A bulk donor with uniaxial chiral spin–orbit coupling, in a Zeeman field

In effective atomic units, H = ½p² + (σ_xp_x + σ_yp_y) + ½σ_zp_z − 0.2σ_z − 1/r, with Pauli matrices σ. Enclose E, the second level with J_z = L_z + σ_z/2 = 1/2, in the 3D continuum.

Bounds, including intermediate ones, are rounded outwards (lower ones down, upper ones up). Gaps and percentages come from the printed numbers.

Without the attraction, H₀ has the lowest band ½p² − √(p_x² + p_y² + (½p_z − 0.2)²). At its minimum the spin makes an angle with the field whose cosine is 4/15, and the energy is E₀ = −1²/2 − 0.2²/1.5 = −79/150.

Giving 0.165p² to the attraction puts its second level in this sector, n = 2, at −0.125/0.33. Then the band of H₀ − 0.165p² starts at −1²/1.34 − 0.67·0.2²/1.5 ≥ −0.7642. Together, E ≥ −1.1430.

To prove E ≥ ε, show that H − ε has at most one negative eigenvalue. For a share t of the kinetic energy, write H − ε = [t(p² + λ²)/2 − 1/r] + W. The bracket is diagonal in the Sturmians, which are Coulomb functions with the common exponent λ and ⟨1/r⟩ = 1, here times i^ℓ. Its entries are tλn − 1, with n = radial nodes + ℓ + 1, so only the first few are negative. If W ≥ 0, then W ≥ WP(PWP)⁻¹PW for any projector P (Aronszajn), and with P on a few Sturmians that leaves a finite matrix.

Now P takes all Sturmians with n ≤ N. The upper bound is Rayleigh–Ritz's in the same shells, with its own λ, and both are checked in interval arithmetic.
N | functions | λ | t | lower | upper | gap/binding | seconds, given λ
2 | 4 | 1.4 | 0.29 | −1.01 | −0.32 | 2.7 | 0.009
3 | 9 | 1.4 | 0.23 | −0.90 | −0.697 | 0.80 | 0.01
5 | 25 | 1.2 | 0.207 | −0.802 | −0.768 | 0.13 | 0.01
7 | 49 | 1.2 | 0.195 | −0.7833 | −0.7790 | 0.017 | 0.02
10 | 100 | 1.2 | 0.193 | −0.780849 | −0.780700 | 5.9e-4 | 0.03
14 | 196 | 1.2 | 0.19 | −0.78078235 | −0.78078120 | 4.5e-6 | 0.04
20 | 400 | 1.2 | 0.19 | −0.78078182755 | −0.78078182695 | 2.4e-9 | 0.2
The binding energy obeys 0.25411516028 ≤ E₀ − E ≤ 0.25411516089, and relative gaps use its lower end. The earlier lower bound falls short of the best upper one by 143% (shared kinetic energy).

Keeping only the lowest angular momenta, at N = 10 and the same λ, with t searched afresh:
max ℓ | its weight in ψ at N = 20 (uncertified) | lower | upper
0 | 0.0617 | −1.19 | −0.32
1 | 0.4370 | −1.02 | −0.699
2 | 0.2980 | −0.89 | −0.732
3 | 0.1108 | −0.830 | −0.752
4 | 0.0681 | −0.797 | −0.7732

The best Ritz function's moments (uncertified) are ⟨1/r⟩ ≈ 0.440, ⟨r⟩ ≈ 2.78, ⟨σ_xp_x + σ_yp_y⟩ ≈ −0.854, ⟨σ_zp_z⟩ ≈ −0.244 and ⟨σ_z⟩ ≈ 0.364.

Other levels, bounded the same way:
sector | level | lower | upper | level − E ≥ | ≤
J_z = −1/2 | 1 | −1.22039 | −1.22038 | −0.43961 | −0.43959
J_z = 3/2 | 1 | −0.90599 | −0.90598 | −0.12521 | −0.12519
J_z = −3/2 | 1 | −0.87137 | −0.87135 | −0.09059 | −0.09056
J_z = 1/2 | 1 | −1.33911 | −1.33910 | −0.55833 | −0.55831

Varying a factor on the coupling:
factor | E₀ | binding at least | at most
0.3 | −0.21125 | 0.14839 | 0.14840
0.7 | −0.2994 | 0.23665 | 0.23666
1 | −79/150 | 0.25411 | 0.25412
1.4 | −0.9936 | 0.26140 | 0.26141